From D towards DQG, one inequality at a time: trans-azomethane (CH₃NNCH₃) with N1–N2 at 2.5 Å, (8e, 8o)

The model geometry is C2h, with these bond lengths in Å: C1–N1, C2–N2 1.43; N1–N2 1.24; C1–H1, C1–H3, C2–H5, C2–H6 1.09; C1–H2, C2–H4 1.09. Angles: N2–N1–C1 115°, H2–C1–N1 113°, H1–C1–N1 108°. Dihedrals: H1–C1–N1–N2 122°, C2–N2–N1–C1 180°, N2–N1–C1–H2 0°. From there N1–N2 is set to 2.5 Å, the pieces moving rigidly. H is the Coulomb Hamiltonian of 8 electrons in the 8 natural orbitals of a ¹Ag CASSCF/6-31G solution, with 12 inner orbitals (5 ag, 1 bg, 1 au, 5 bu) kept full. This finite model is defined by its integrals in double precision, and its lower bounds say nothing about the continuum.

Orbitals (C2h labels; main atomic weights):
1 (ag), 2 (bu): σ(C1–H2, C2–H4); C 2p 47%, H2/H4 1s 41%
3 (ag): σ(N1–N2); N 2p 96%
4 (au): π(N1–N2); N 2p 96%
5 (bg): π*(N1–N2); N 2p 96%
6 (bu): σ*(N1–N2); N 2p 95%
7 (bu): σ*(C1–H2, C2–H4); H2/H4 1s 54%, C 2p 30%
8 (ag): σ*(C1–H2, C2–H4); H2/H4 1s 54%, C 2p 31%

The determinant Φ with occupations |22220000⟩ lies at −187.5329 hartree. E is H's lowest singlet eigenvalue, in millihartree (mEh) from there, and −E will be called the correlation energy. Starting from the D lower bound, how much does each short violated inequality of type Q or G buy?

Energy bounds are rounded outwards (lower ones down, upper ones up). The gaps and percentages that follow come from the printed numbers.

⟨H⟩ is linear in the one- and two-electron density matrices (the moments), so its minimum under conditions that every state obeys is a lower bound, here certified in interval arithmetic. The minimizing moments are called the optimum. With annihilators a, occupations n = a†a and their total N, ⟨B†B⟩ ≥ 0 for any linear combination B of monomials aa (D), a†a† (Q) or a†a (G). The moments are spin-invariant, and obey the sum rules ⟨X(N − 8)⟩ = ⟨XS_z⟩ = 0 for X = 1 or a†a.

Full CI (480 ¹Ag functions) gives a state Ψ with the leading weights |22220000⟩ 0.305, |22202000⟩ 0.226, |22111100⟩ 0.198, |22020200⟩ 0.137, |22002200⟩ 0.117, |11220011⟩ 0.0025 and occupations 1.983, 1.983, 1.282, 1.101, 0.899, 0.717, 0.017, 0.017. With such a weight, Φ may lie well above the Hartree–Fock determinant, which would make relative gaps look smaller. Ψ proves E ≤ −423.56 and is numerically exact, so a lower bound's gap to that is its own slack. D gives E ≥ −4746.5, a gap of 1021% of the correlation energy, and DQG gives E ≥ −427.33 (0.89%, in 0.3 s). Each step below finds a few monomials that expose a violation in the last optimum, imposes the condition on all their combinations (a small block of its matrix), and minimizes again. Progress is given as a share of the way from D to DQG. Moments are uncertified, and those of the D optimum include the occupations 3.950, 3.956, 0.033, 0.000, 0.000, 0.027, 0.017, 0.017.

Step 1. The optimum violates G on orbitals 1, 2 [σ(C1–H2, C2–H4)]. Take B₁ = a†₁↑a₂↓ and B₂ = a†₂↑a₁↓.
rounded mean of | Ψ | D
B₁†B₁ = (1−n₁↑)n₂↓ = n₂↓ − n₁↑n₂↓ | 0.004 | −0.953
B₂†B₂ = n₁↓(1−n₂↑) = n₁↓ − n₁↓n₂↑ | 0.004 | −0.955
B₁†B₂ = a†₂↓a₁↑a†₂↑a₁↓ = −a†₂↑a†₂↓a₁↓a₁↑ | −0.004 | 4.884
The last column's −0.955 for B₂ is already impossible, and the cross term makes it worse. For B = B₁ − B₂, ⟨B†B⟩ = −0.953 − 0.955 − 2×4.884 = −11.676, against 0.016 in Ψ. Then E ≥ −3593.0, up by 1153.5, and 27% of the way.

Step 2. The optimum violates G on orbitals 1, 2 [σ(C1–H2, C2–H4)], 3 [σ(N1–N2)] and 6 [σ*(N1–N2)]. Take B₁ = a†₁↑a₆↓ and B₂ = a†₂↑a₃↓.
rounded mean of | Ψ | after step 1
B₁†B₁ = (1−n₁↑)n₆↓ = n₆↓ − n₁↑n₆↓ | 0.003 | −0.406
B₂†B₂ = (1−n₂↑)n₃↓ = n₃↓ − n₂↑n₃↓ | 0.005 | −0.410
B₁†B₂ = a†₆↓a₁↑a†₂↑a₃↓ = −a†₂↑a†₆↓a₃↓a₁↑ | 0.000 | −2.098
The last column's −0.410 for B₂ is already impossible, and the cross term makes it worse. For B = B₁ + B₂, ⟨B†B⟩ = −0.406 − 0.410 − 2×2.098 = −5.012, against 0.008 in Ψ. Then E ≥ −3398.2, up by 194.8, and 31% of the way.

Step 3. The optimum violates G on orbitals 1, 2 [σ(C1–H2, C2–H4)], 4 [π(N1–N2)] and 5 [π*(N1–N2)]. Take B₁ = a†₂↑a₅↓ and B₂ = a†₁↑a₄↓.
rounded mean of | Ψ | after step 2
B₁†B₁ = (1−n₂↑)n₅↓ = n₅↓ − n₂↑n₅↓ | 0.004 | −0.400
B₂†B₂ = (1−n₁↑)n₄↓ = n₄↓ − n₁↑n₄↓ | 0.005 | −0.406
B₁†B₂ = a†₅↓a₂↑a†₁↑a₄↓ = −a†₁↑a†₅↓a₄↓a₂↑ | 0.000 | 2.086
The last column's −0.406 for B₂ is already impossible, and the cross term makes it worse. For B = B₁ − B₂, ⟨B†B⟩ = −0.400 − 0.406 − 2×2.086 = −4.978, against 0.009 in Ψ. Then E ≥ −3037.8, up by 360.4, and 40% of the way.

Step 4. The optimum violates G on orbitals 1 [σ(C1–H2, C2–H4)] and 3 [σ(N1–N2)]. For B = a†₁↑a₃↓, B†B = (1−n₁↑)n₃↓ = n₃↓ − n₁↑n₃↓ has the mean 0.005 in Ψ, but −1.472 in that optimum. Then E ≥ −2842.7, up by 195.1, and 44% of the way.

Step 5. The optimum violates G on orbitals 1, 2 [σ(C1–H2, C2–H4)], 3 [σ(N1–N2)] and 6 [σ*(N1–N2)]. Take B₁ = a†₆↑a₃↑ and B₂ = a†₂↑a₁↑.
rounded mean of | Ψ | after step 4
B₁†B₁ = n₃↑(1−n₆↑) = n₃↑ − n₃↑n₆↑ | 0.574 | 0.293
B₂†B₂ = n₁↑(1−n₂↑) = n₁↑ − n₁↑n₂↑ | 0.009 | 0.018
B₁†B₂ = a†₃↑a₆↑a†₂↑a₁↑ = a†₂↑a†₃↑a₆↑a₁↑ | 0.000 | 1.772
In the last column the cross term's size exceeds the Cauchy–Schwarz limit √(0.293×0.018) = 0.073. For B = B₁ − B₂, ⟨B†B⟩ = 0.293 + 0.018 − 2×1.772 = −3.233, against 0.583 in Ψ. Then E ≥ −2803.4, up by 39.3, and 45% of the way.

Step 6. The optimum violates G on orbitals 1 [σ(C1–H2, C2–H4)] and 5 [π*(N1–N2)]. For B = a†₁↑a₅↓, B†B = (1−n₁↑)n₅↓ = n₅↓ − n₁↑n₅↓ has the mean 0.004 in Ψ, but −1.312 in that optimum. Then E ≥ −2742.8, up by 60.6, and 46% of the way.

Step 7. The optimum violates Q on orbitals 1, 2 [σ(C1–H2, C2–H4)]. For B = a†₁↑a†₂↓, B†B = (1−n₁↑)(1−n₂↓) = 1 − n₁↑ − n₂↓ + n₁↑n₂↓ has the mean 0.004 in Ψ, but −0.671 in that optimum. Then E ≥ −2637.5, up by 105.3, and 49% of the way.

Step 8. The optimum violates G on orbitals 1 [σ(C1–H2, C2–H4)], 3 [σ(N1–N2)] and 4 [π(N1–N2)]. Take B₁ = a†₁↑a₄↑ and B₂ = a†₃↑a₄↑.
rounded mean of | Ψ | after step 7
B₁†B₁ = (1−n₁↑)n₄↑ = n₄↑ − n₁↑n₄↑ | 0.005 | −0.252
B₂†B₂ = (1−n₃↑)n₄↑ = n₄↑ − n₃↑n₄↑ | 0.226 | −0.399
B₁†B₂ = −n₄↑a†₃↑a₁↑ | 0.000 | 1.182
The last column's −0.399 for B₂ is already impossible, and the cross term makes it worse. For B = B₁ − B₂, ⟨B†B⟩ = −0.252 − 0.399 − 2×1.182 = −3.015, against 0.231 in Ψ. Then E ≥ −2628.6, up by 8.9, and 49% of the way.

Step 9. The optimum violates G on orbitals 4 [π(N1–N2)] and 5 [π*(N1–N2)]. Take B₁ = a†₄↑a₅↑ and B₂ = a†₅↓a₄↓.
rounded mean of | Ψ | after step 8
B₁†B₁ = (1−n₄↑)n₅↑ = n₅↑ − n₄↑n₅↑ | 0.382 | −0.079
B₂†B₂ = n₄↓(1−n₅↓) = n₄↓ − n₄↓n₅↓ | 0.484 | −0.081
B₁†B₂ = a†₅↑a₄↑a†₅↓a₄↓ = a†₅↑a†₅↓a₄↓a₄↑ | −0.396 | −0.719
The last column's −0.081 for B₂ is already impossible, and the cross term makes it worse. For B = B₁ + B₂, ⟨B†B⟩ = −0.079 − 0.081 − 2×0.719 = −1.598, against 0.074 in Ψ. Then E ≥ −2626.2, up by 2.4, and 49% of the way.

Step 10. The optimum violates G on orbitals 3 [σ(N1–N2)], 4 [π(N1–N2)], 5 [π*(N1–N2)] and 6 [σ*(N1–N2)]. Take B₁ = a†₄↑a₃↓ and B₂ = a†₅↑a₆↓.
rounded mean of | Ψ | after step 9
B₁†B₁ = n₃↓(1−n₄↑) = n₃↓ − n₃↓n₄↑ | 0.244 | 0.058
B₂†B₂ = (1−n₅↑)n₆↓ = n₆↓ − n₅↑n₆↓ | 0.154 | 0.038
B₁†B₂ = a†₃↓a₄↑a†₅↑a₆↓ = a†₃↓a†₅↑a₆↓a₄↑ | −0.102 | −0.789
In the last column the cross term's size exceeds the Cauchy–Schwarz limit √(0.058×0.038) = 0.047. For B = B₁ + B₂, ⟨B†B⟩ = 0.058 + 0.038 − 2×0.789 = −1.482, against 0.194 in Ψ. Then E ≥ −2603.4, up by 22.8, and 50% of the way.

Some later steps, taken in the same way:
step | type | the block's lowest eigenvalue | E ≥ | of the way | gap over −E
15 | G | −0.61 | −2382.8 | 55% | 463%
20 | Q | −0.33 | −2159.1 | 60% | 410%
30 | G | −0.35 | −1987.0 | 64% | 369%
40 | G | −0.21 | −1821.9 | 68% | 330%

At step 10, withdrawing the block of step 1, 2, 3, 4, 5, 6, 7, 8, 9 or 10 would cost 210.0, 203.4, 211.3, 10.2, 176.0, 3.2, 126.2, 9.2, 13.5 or 22.8 mEh. After step 40, the whole matrices still have an eigenvalue of −0.95 in Q and −3.4 in G.